Ground-state bootstrap of an anharmonic well in a magnetic field

A spinless particle of unit mass and charge moves in ℝ², with ħ = 1, in a uniform field B = 3 across the plane. H = ½(p − A)² + V, with A = ½B(−y, x) and
  V = 0.5x⁴ − 2y² + 0.25y⁴ − 0.5x²y + x²y².
Bound the ground energy E₀ on both sides.

Bounds, including those on V and trial energies, are rounded outwards (lower ones down, upper ones up). Widths, growth factors and percentages come from the printed numbers, and keep two significant digits.

Expanded,
  H = 0.5p_x² + 0.5p_y² − 1.5xp_y + 1.5yp_x + 0.5x⁴ + x²y² + 0.25y⁴ − 0.5x²y + 1.125x² − 0.875y².
Means are averaged over the symmetry x → −x with complex conjugation. The equations of motion are
  i[H, x] = p_x + 1.5y
  i[H, y] = p_y − 1.5x
  i[H, p_x] = 1.5p_y − 2x³ − 2xy² + xy − 2.25x
  i[H, p_y] = −1.5p_x − 2x²y − y³ + 0.5x² + 1.75y
and stationarity gives
  O = x: ⟨p_x⟩ + 1.5⟨y⟩ = 0
  O = p_y: −1.5⟨p_x⟩ − 2⟨x²y⟩ − ⟨y³⟩ + 0.5⟨x²⟩ + 1.75⟨y⟩ = 0
  O = xy: ⟨xp_y⟩ + ⟨yp_x⟩ − 1.5⟨x²⟩ + 1.5⟨y²⟩ = 0
  O = xp_x: ⟨p_x²⟩ + 1.5⟨xp_y⟩ + 1.5⟨yp_x⟩ − 2⟨x⁴⟩ − 2⟨x²y²⟩ + ⟨x²y⟩ − 2.25⟨x²⟩ = 0
  O = yp_y: ⟨p_y²⟩ − 1.5⟨xp_y⟩ − 1.5⟨yp_x⟩ − 2⟨x²y²⟩ − ⟨y⁴⟩ + 0.5⟨x²y⟩ + 1.75⟨y²⟩ = 0
No operator lowers the ground energy, so ⟨O†[H, O]⟩ ≥ 0:
  O = x − iy: −⟨xp_y⟩ + ⟨yp_x⟩ + 1.5⟨x²⟩ + 1.5⟨y²⟩ + 1 ≥ 0
  O = p_x + ip_y: −1.5⟨p_x²⟩ − 1.5⟨p_y²⟩ + 2⟨x³p_y⟩ − 2⟨x²yp_x⟩ + 2⟨xy²p_y⟩ − ⟨y³p_x⟩ + 0.5⟨x²p_x⟩ − ⟨xyp_y⟩ + 2.25⟨xp_y⟩ + 1.75⟨yp_x⟩ + 4⟨x²⟩ + 2.5⟨y²⟩ − 0.5⟨y⟩ + 0.25 ≥ 0
  O = p_x − ip_y: 1.5⟨p_x²⟩ + 1.5⟨p_y²⟩ − 2⟨x³p_y⟩ + 2⟨x²yp_x⟩ − 2⟨xy²p_y⟩ + ⟨y³p_x⟩ − 0.5⟨x²p_x⟩ + ⟨xyp_y⟩ − 2.25⟨xp_y⟩ − 1.75⟨yp_x⟩ + 4⟨x²⟩ + 2.5⟨y²⟩ − 0.5⟨y⟩ + 0.25 ≥ 0
  O = p_x − ix: −⟨p_x²⟩ + 1.5⟨xp_y⟩ − 1.5⟨yp_x⟩ − 2⟨x⁴⟩ − 2⟨x²y²⟩ + ⟨x²y⟩ + 0.75⟨x²⟩ + ⟨y²⟩ − 0.5⟨y⟩ + 1.625 ≥ 0
  O = p_y − iy: −⟨p_y²⟩ + 1.5⟨xp_y⟩ − 1.5⟨yp_x⟩ − 2⟨x²y²⟩ − ⟨y⁴⟩ + 0.5⟨x²y⟩ + ⟨x²⟩ + 3.25⟨y²⟩ − 0.375 ≥ 0
Products of x and p are Weyl-ordered.

The lowest Landau level and V ≥ −4.001, which a sum of squares proves, give E₀ ≥ −2.501. With mixed moments, H equals −2.2 + v†Gv, where the positive pivots of G's Gaussian elimination show that it is a sum of squares:
  v = (ip_y, p_x, y², ixy, x², y, ix, 1), G = [0.5, 0.3864, 0.0327, 0, 0.0451, 0.6054, −0.75, −0.1314; 0.3864, 0.5, 0, 0.0655, 0, 0.75, −1.321, 0; 0.0327, 0, 0.25, −0.00825, 0.3464, 0, 0.044, −1.003; 0, 0.0655, −0.00825, 0.3072, −0.0114, 0.0918, −0.2499, 0.0332; 0.0451, 0, 0.3464, −0.0114, 0.5, −0.0001, 0.061, −1.392; 0.6054, 0.75, 0, 0.0918, −0.0001, 1.131, −1.947, −0.00005; −0.75, −1.321, 0.044, −0.2499, 0.061, −1.947, 3.909, −0.177; −0.1314, 0, −1.003, 0.0332, −1.392, −0.00005, −0.177, 4.1264], pivots ≈ 0.50, 0.20, 0.24, 0.29, 0.020, 0.0026, 0.054, 0.10
So E₀ ≥ −2.2.

By themselves, squares O†O with O above weight 2 add nothing, since their leading terms can't cancel. They count in the rows that impose both ⟨O†O⟩ ≥ 0 and ⟨O†[H, O]⟩ ≥ 0. The weights are 1 for x and y and 2 for each momentum. The table has the least and greatest ⟨H⟩ that the constraints allow, for all O up to a weight, from exactly checked semidefinite duals. The width between them is relative to E₀ − min V ≈ 2.95.

constraints | free moments | lower | upper | width | seconds
squares only | 16 | −2.08 | none | — | 0.02
both, weight 2 | 13 | −2.08 | 0.77 | 0.97 | 0.05
both, weight 3 | 27 | −1.068 | 0.44 | 0.51 | 0.1
both, weight 4 | 43 | −1.0488594 | −0.76 | 0.098 | 0.4
both, weight 5 | 70 | −1.04885381 | −0.77 | 0.095 | 3
both, weight 6 | 99 | −1.04885381 | −0.77 | 0.095 | 13
both, weight 7 | 143 | −1.04885381 | −1.0469 | 6.6×10⁻⁴ | 66

A trial state with 46 oscillator states a mode gives E₀ ≤ −1.04885380. With constraints left out at weight 5, each bound's distance from the opposite end of the best interval, [−1.04885381, −1.04885380], grows by the factor in brackets:

restriction | lower | upper
momenta appear in no product | −1.17 (×1.2×10⁷) | 0.54 (×5.7)
no product of two momenta | −1.0488590 (×520) | −0.76 (×1.0)
no O above weight 2 mixes variables | −1.04974 (×89000) | −0.55 (×1.8)
⟨O†[H, O]⟩ ≥ 0 only to weight 4, stationarity kept | −1.0488594 (×560) | −0.76 (×1.0)
⟨O†O⟩ only to weight 4 | −1.04885414 (×34) | −0.77 (×1.0)

With ⟨H⟩ at most the trial state's energy, the constraints bound other means, beside uncertified values.

mean of | certified at weight 5 | an optimum with squares only
L = xp_y − yp_x | [4.77088, 4.77089] | 5.15
x² + y² | [3.53488, 3.53490] | 3.95
y | [1.78304, 1.78305] | 0.0086
x² − y² | [−3.17707, −3.17706] | −3.68
(x² + y²)² | [14.71770, 14.71772] | 15.68

The trial states (x + iy)ᵐ exp(−(x² + y²)/4v) have energies
  m = 0: 0.25/v + 0.25v + 3.25v² ≤ 1.195 at v = 0.33
  m = 1: 0.5/v − 1.5 + 0.5v + 9.75v² ≤ 1.190 at v = 0.29
  m = 2: 0.75/v − 3 + 0.75v + 19.5v² ≤ 1.398 at v = 0.26
At B = 0, weight 5 and a trial state put the ground energy in [−1.489041, −1.488987], so the diamagnetic shift is in [0.4401331, 0.4401872]. Keeping the zero-field state adds B²⟨x² + y²⟩/8 ≈ 3.86, which is 780% above the shift's upper bound. In other fields, at weight 5:

B | E₀ | ⟨xp_y − yp_x⟩
1.5 | [−1.37, −1.06] | [2.248, 2.292]
4.5 | [−0.60, −0.34] | [7.30, 7.43]
6 | [−0.05, 0.18] | [10.04, 10.21]